Bounds on the magnetization curve of the mixed-spin (1, 1/2) Heisenberg antiferromagnet on a planar tiling (3⁶; 3².5²; 5³; 5⁴), J = (2/3, 1/2, 1, 1)

Spins 1 (A and B sites) and 1/2 (C and D sites) sit on an infinite planar tiling with the polygons (3⁶; 3².5²; 5³; 5⁴) around its vertices. Its 2D cell has twelve sites (A, B1 to B3, C1 to C6, D1, D2), and C3(−1,1) is C3 shifted by (−1,1) cells. Each cell's 24 bonds form four symmetry classes:
class 1, J₁ = 2/3: B1–C1, B1–C3(−1,1), B2–C5, B2–C6(0,1), B3–C2(−1,0), B3–C4 (making three-site paths)
class 2, J₂ = 1/2: B1–D1, B1–D2, B2–D1(1,0), B2–D2, B3–D1, B3–D2(0,−1) (making a connected net)
class 3, J₃ = 1: C1–C4, C1–C5, C2–C3, C2–C5, C3–C6, C4–C6 (making hexagons)
class 4, J₄ = 1: A–C1, A–C2, A–C3, A–C4, A–C5, A–C6 (making six-arm stars)
H = Σ J Sᵢ·Sⱼ − h Σ Sᶻᵢ counts each bond once, with ħ = 1. Bound the ground-state energy per site e at every h ≥ 0, and the field h* at which all spins become polarized.

Decimal bounds and ranges are rounded outwards (lower ends down, upper ends up), the cone's coefficient of sin²θ up and its highest h down. Gaps and the trial energy's size come from the rounded bounds.

Let c₁, c₂, c₃, c₄ be the mean of ⟨S·S⟩ over each class, and m that of ⟨Sᶻ⟩, which by site letter is m = (1/12)m(A) + (1/4)m(B) + (1/2)m(C) + (1/6)m(D). Then e = (1/3)c₁ + (1/4)c₂ + (1/2)c₃ + (1/2)c₄ − hm. A piece with total spin T has Tᶻ ≤ T, so any rising line under its levels, plotted against T, is an operator inequality in Tᶻ. Averaged over the piece's symmetry copies, it holds for these means in any state. S₁, S₂, … are a piece's spins as listed, and a sum of spins shares its letter with its quantum number.

The bond C1–B1 has levels −1, 1/2 at T = 1/2, 3/2, so c₁ ≥ max[−1, (3/2)m(B) + (3/2)m(C) − 7/4].
The bond D1–B1 likewise gives c₂ ≥ max[−1, (3/2)m(B) + (3/2)m(D) − 7/4].
The bond C1–C4 has levels −3/4, 1/4 at T = 0, 1, so c₃ ≥ max[−3/4, 2m(C) − 3/4].
The bond C1–A likewise gives c₄ ≥ max[−1, (3/2)m(A) + (3/2)m(C) − 7/4].
(a) On the braced square {C5, A, C1, C2}, K = S₃+S₄ and T = S₁+S₂+K give S₁·S₂ + S₁·K + S₂·K = (1/2)T(T+1) − (1/2)K(K+1) − 11/8. Its lowest level for each T is −2, −1/2, 2 at T = 1/2, 3/2, 5/2, and Tᶻ averages to m(A) + 3m(C). So
  2c₃ + 3c₄ ≥ max[−2, (3/2)m(A) + (9/2)m(C) − 11/4, (5/2)m(A) + (15/2)m(C) − 17/4].
(b) On the four-arm star {B1, C1, D1, D2, C3(−1,1)}, K = S₂+S₃+S₄+S₅ and T = S₁+K give S₁·K = (1/2)T(T+1) − (1/2)K(K+1) − 1. Its lowest level for each T is −2, −3, −1, 2 at T = 0, 1, 2, 3, and Tᶻ averages to m(B) + 2m(C) + 2m(D). So
  2c₁ + 2c₂ ≥ max[−3, 2m(B) + 4m(C) + 4m(D) − 5, 3m(B) + 6m(C) + 6m(D) − 7].
(c) On the 5-site piece {C1, B1, A, C4, C5}, K = S₄+S₅, L = S₃+K, M = S₂+L and T = S₁+M give 4S₁·M + S₃·K = 2T(T+1) − 2M(M+1) + (1/2)L(L+1) − (1/2)K(K+1) − 5/2. Its lowest level for each T is −6, −7, −7, 7 at T = 1/2, 3/2, 5/2, 7/2, and Tᶻ averages to m(A) + m(B) + 3m(C). So
  4c₁ + 8c₃ + 6c₄ ≥ max[−7, 14m(A) + 14m(B) + 42m(C) − 42].

Minimizing e under these, with c₁ ≤ 1/2, c₂ ≤ 1/2, c₃ ≤ 1/4, c₄ ≤ 1/2, |m(A)| ≤ 1, |m(B)| ≤ 1, |m(C)| ≤ 1/2 and |m(D)| ≤ 1/2, gives a broken line:
h | optimal c₁, c₂, c₃, c₄ | optimal m(A), m(B), m(C), m(D) | e ≥
0 to 3/5 | −1/2, −1, −1/4, −1/2 | −1/4, 7/12, 1/4, −1/12 | −19/24 − (17/72)h
3/5 to 51/22 | −11/21, −41/42, −19/84, −65/126 | −2/7, 5/9, 11/42, −5/126 | −199/252 − (181/756)h
51/22 to 1137/458 | −107/138, −50/69, −155/276, 41/414 | 1, 5/9, 13/138, 53/414 | −1111/1656 − (361/1242)h
1137/458 to 173/54 | −19/28, −1/28, −17/28, 2/21 | 1, 9/14, 1/14, 1/2 | −55/112 − (61/168)h
173/54 to 41/12 | −1/2, 0, −5/12, 1/9 | 1, 2/3, 1/6, 1/2 | −23/72 − (5/12)h
41/12 to 5 | 1/2, 1/2, 1/4, −1/3 | 0, 1, 1/2, 1/2 | 1/4 − (7/12)h
above 5 | 1/2, 1/2, 1/4, 1/2 | 1, 1, 1/2, 1/2 | 2/3 − (2/3)h
As e is concave in h, and its slope is at least −2/3, only the corners need proof, each by a positive combination of the inequalities. For example:
  h = 0: e = (1/12)c₂ + (1/12)(2c₃ + 3c₄) + (1/6)(c₁ + c₂) + (1/12)(2c₁ + 4c₃ + 3c₄) ≥ −1/12 − 1/6 − 1/4 − 7/24 = −19/24
  h = 1137/458: e = (3/458)(−m(A)) + (521/5496)(2c₁ − 3m(B) − 3m(C)) + (79/916)(2c₂ − 3m(B) − 3m(D)) + (23/229)(c₃ − 2m(C)) + (367/5496)(4c₃ + 6c₄ − 3m(A) − 9m(C)) + (71/916)(c₁ + c₂ − m(B) − 2m(C) − 2m(D)) + (91/2748)(2c₁ + 4c₃ + 3c₄) ≥ −3/458 − 3647/10992 − 553/1832 − 69/916 − 4037/10992 − 355/1832 − 637/5496 = −2551/1832
  h = 5: e = (3/8)(−m(B)) + (5/12)(−m(C)) + (11/24)(−m(D)) + (1/6)(2c₁ − 3m(B) − 3m(C)) + (1/8)(2c₂ − 3m(B) − 3m(D)) + (1/6)(c₃ − 2m(C)) + (1/12)(4c₃ + 6c₄ − 5m(A) − 15m(C)) ≥ −3/8 − 5/24 − 11/48 − 7/12 − 7/16 − 1/8 − 17/24 = −8/3

Trial states give upper bounds. In the cone state the spins have azimuth 0° at A, 0° at B1, 0° at B2, 0° at B3, 150° at C1, 150° at C2, 210° at C3, 210° at C4, 210° at C5, 150° at C6, 180° at D1, 180° at D2 in every cell, and one polar angle θ. So e ≤ −0.4233 sin²θ + (2/3) cos²θ − (2/3)h cos θ, which is least at cos θ ≈ 0.3058 h, up to 1.
State 1 has A down and the rest up: c₁ = 1/2, c₂ = 1/2, c₃ = 1/4, c₄ = −1/2 and m = 1/2, so e ≤ 1/6 − (1/2)h.
State 2 has all spins up: c₁ = 1/2, c₂ = 1/2, c₃ = 1/4, c₄ = 1/2 and m = 2/3, so e ≤ 2/3 − (2/3)h.

The pieces are added one at a time below. Gaps are relative to 0.423, the size of the trial energy at h = 0. The last column is what the inequalities allow once e is at most the trial energy, before that is rounded.
h | e ≥ from bonds | with (a) | with (b) | with (c) | e ≤ | gap | m over its saturated value
0 | −1.459 | −1.042 | −0.917 | −0.792 | −0.423 (cone) | 87% | ≤ 0.58
1 | −1.625 | −1.209 | −1.130 | −1.030 | −0.525 (cone) | 119% | ≤ 0.76
2 | −1.792 | −1.375 | −1.345 | −1.269 | −0.833 (state 1) | 103% | 0.03 to 0.92
3 | −2.021 | −1.625 | −1.589 | −1.581 | −1.340 (cone) | 57% | 0.27 to 1.00
4 | −2.417 | −2.084 | −2.084 | −2.084 | −2.000 (state 2) | 20% | 0.66 to 1.00

Above h = 5 the lower bound equals the polarized state's energy, so h* ≤ 5. The cone is lower than that state up to h = 3.269. Small tilts εu, with u = 9, 1, 1, 1, −4, −4, −4, −4, −4, −4, 0, 0 on A, B1, B2, B3, C1, C2, C3, C4, C5, C6, D1, D2, do better. As Σ(uᵢ − uⱼ)² is 150, 6, 0 and 1014 by class, they change a cell's energy by ε²/2 times hΣSᵢuᵢ² − ΣJSᵢSⱼ(uᵢ − uⱼ)² = 132h − 1117/2, which is negative for h < 1117/264. So 4.231 ≤ h* ≤ 5.000.